Anticommuting sets for a compass model on a graph of five sites and five bonds

Each site has a spin ½ with Pauli matrices X, Y, Z, and a string is a product of these. Enclose the lowest eigenvalue E₀ of
  (a) H = −Z₁Z₂ − Y₂Y₃ − 3X₂X₄ − 3X₂X₅ − 3Z₄Z₅
  (b) H = X₁X₂ + Y₂Y₃ + Z₂Z₄ + X₂X₅ + Y₄Y₅
  (c) H = −X₁X₂ − X₂X₃ − 3Z₂Z₄ − 3Y₂Y₅ − X₄X₅

Bounds are rounded outwards (lower ones down, upper ones up). Percentages come from the rounded numbers as printed.

(a) Giving each term its own lowest eigenvalue, E₀ ≥ −11. These terms anticommute:
  Z₁Z₂ with Y₂Y₃, X₂X₄, X₂X₅
  Y₂Y₃ with X₂X₄, X₂X₅
  X₂X₄ with Z₄Z₅
  X₂X₅ with Z₄Z₅
A sum Σ aP of mutually anticommuting strings squares to Σ a², so it is at least −√(Σ a²). Splitting the terms into such groups,
  −Z₁Z₂ − Y₂Y₃ − 3X₂X₄ ≥ −√(1 + 1 + 9) = −√11
  −3X₂X₅ − 3Z₄Z₅ ≥ −√(9 + 9) = −3√2
and E₀ ≥ −3√2 − √11 ≥ −7.5593.

Putting a = ⟨P⟩ gives Σ⟨P⟩² ≤ 1 on any such set. These inequalities can be added with weights, even where the sets overlap. The weighted sets
  2 × {Z₁Z₂, Y₂Y₃, X₂X₄}
  1 × {X₂X₄, Z₄Z₅}
  3 × {X₂X₅, Z₄Z₅}
add up to 2⟨Z₁Z₂⟩² + 2⟨Y₂Y₃⟩² + 3⟨X₂X₄⟩² + 3⟨X₂X₅⟩² + 4⟨Z₄Z₅⟩² ≤ 6. By Cauchy–Schwarz, with each squared coupling divided by its coefficient in that sum,
  ⟨H⟩² ≤ 6·(1/2 + 1/2 + 9/3 + 9/3 + 9/4) = 111/2,
so E₀ ≥ −√222/2 ≥ −7.4499.

For an upper bound, take these blocks side by side (unnormalized, with Z = 1 on ↑):
  |↓⟩ on site 1, with ⟨Z₁⟩ = −1
  2i|↑↑↑⟩ + 2|↑↑↓⟩ + 2|↑↓↑⟩ + 2i|↑↓↓⟩ + 4|↓↑↑⟩ + i|↓↑↓⟩ + i|↓↓↑⟩ + 4|↓↓↓⟩ on sites 2, 4 and 5, with ⟨Y₂⟩ = −12/25, ⟨Z₂⟩ = −9/25, ⟨X₂X₄⟩ = ⟨X₂X₅⟩ = 4/5, ⟨Z₄Z₅⟩ = 3/5
  |↑⟩ − i|↓⟩ on site 3, with ⟨Y₃⟩ = −1
A term's mean is the product of its parts' means in the blocks. This gives ⟨H⟩ = −(−1)·(−9/25) − (−12/25)·(−1) − 3·(4/5) − 3·(4/5) − 3·(3/5) = −7.44.

Hence −7.4499 ≤ E₀ ≤ −7.44, a gap of 0.13% of the trial energy's depth below the spectrum's mean (at 0). Numerically (uncertified) E₀ ≈ −7.44884, so the upper bound has 89% of the slack.

(b) Term by term, E₀ ≥ −5. These terms anticommute:
  X₁X₂ with Y₂Y₃, Z₂Z₄
  Y₂Y₃ with Z₂Z₄, X₂X₅
  Z₂Z₄ with X₂X₅, Y₄Y₅
  X₂X₅ with Y₄Y₅
Grouping the terms,
  X₁X₂ + Y₂Y₃ ≥ −√(1 + 1) = −√2
  Z₂Z₄ + X₂X₅ + Y₄Y₅ ≥ −√(1 + 1 + 1) = −√3
and E₀ ≥ −√2 − √3 ≥ −3.1463.

The weighted sets
  1 × {X₁X₂, Y₂Y₃, Z₂Z₄}
  1 × {Z₂Z₄, X₂X₅, Y₄Y₅}
add up to ⟨X₁X₂⟩² + ⟨Y₂Y₃⟩² + 2⟨Z₂Z₄⟩² + ⟨X₂X₅⟩² + ⟨Y₄Y₅⟩² ≤ 2. By Cauchy–Schwarz,
  ⟨H⟩² ≤ 2·(1 + 1 + 1/2 + 1 + 1) = 9,
so E₀ ≥ −3.

For an upper bound, take these blocks side by side:
  |↑⟩ + |↓⟩ on site 1, with ⟨X₁⟩ = 1
  (3 − 2i)|↑↑↑⟩ + (2 − i)|↑↑↓⟩ + (3 − 3i)|↑↓↓⟩ − 5|↓↑↑⟩ − 3|↓↑↓⟩ + i|↓↓↑⟩ − 3|↓↓↓⟩ on sites 2, 4 and 5, with ⟨X₂⟩ = ⟨Y₄Y₅⟩ = −3/4, ⟨Y₂⟩ = ⟨X₂X₅⟩ = −11/20, ⟨Z₂Z₄⟩ = −3/10
  |↑⟩ + i|↓⟩ on site 3, with ⟨Y₃⟩ = 1
This gives ⟨H⟩ = −3/4 − 11/20 − 3/10 − 11/20 − 3/4 = −29/10 = −2.9.

Hence −3 ≤ E₀ ≤ −2.9, a gap of 3.4% of the trial energy's depth below the spectrum's mean (at 0). Numerically E₀ ≈ −2.9093, so the lower bound has 91% of the slack.

(c) Term by term, E₀ ≥ −9. These terms anticommute:
  X₁X₂ with Z₂Z₄, Y₂Y₅
  X₂X₃ with Z₂Z₄, Y₂Y₅
  Z₂Z₄ with Y₂Y₅, X₄X₅
  Y₂Y₅ with X₄X₅
Grouping the terms,
  −3Z₂Z₄ − X₄X₅ − 3Y₂Y₅ ≥ −√(9 + 1 + 9) = −√19
  −X₁X₂ − X₂X₃ ≥ −2 (term by term)
and E₀ ≥ −2 − √19 ≥ −6.3589.

The weighted sets
  1 × {X₁X₂, Z₂Z₄, Y₂Y₅}
  1 × {X₂X₃, Z₂Z₄, Y₂Y₅}
  1 × {Z₂Z₄, Y₂Y₅, X₄X₅}
add up to ⟨X₁X₂⟩² + ⟨X₂X₃⟩² + 3⟨Z₂Z₄⟩² + 3⟨Y₂Y₅⟩² + ⟨X₄X₅⟩² ≤ 3. By Cauchy–Schwarz,
  ⟨H⟩² ≤ 3·(1 + 1 + 9/3 + 9/3 + 1) = 27,
so E₀ ≥ −3√3 ≥ −5.1962.

For an upper bound, take these blocks side by side:
  |↑⟩ + |↓⟩ on site 1, with ⟨X₁⟩ = 1
  3|↑↑↑⟩ − |↑↓↑⟩ + |↑↓↓⟩ + |↓↑↑⟩ − |↓↑↓⟩ + 3|↓↓↓⟩ on sites 2, 4 and 5, with ⟨X₂⟩ = ⟨Y₂Y₅⟩ = ⟨X₄X₅⟩ = 6/11, ⟨Z₂Z₄⟩ = 7/11
  |↑⟩ + |↓⟩ on site 3, with ⟨X₃⟩ = 1
This gives ⟨H⟩ = −6/11 − 6/11 − 3·(7/11) − 3·(6/11) − 6/11 = −57/11 ≤ −5.1818.

Hence −5.1962 ≤ E₀ ≤ −5.1818, a gap of 0.28% of the trial energy's depth below the spectrum's mean (at 0). Numerically E₀ ≈ −5.19615, so the upper bound has all of the slack, but for rounding.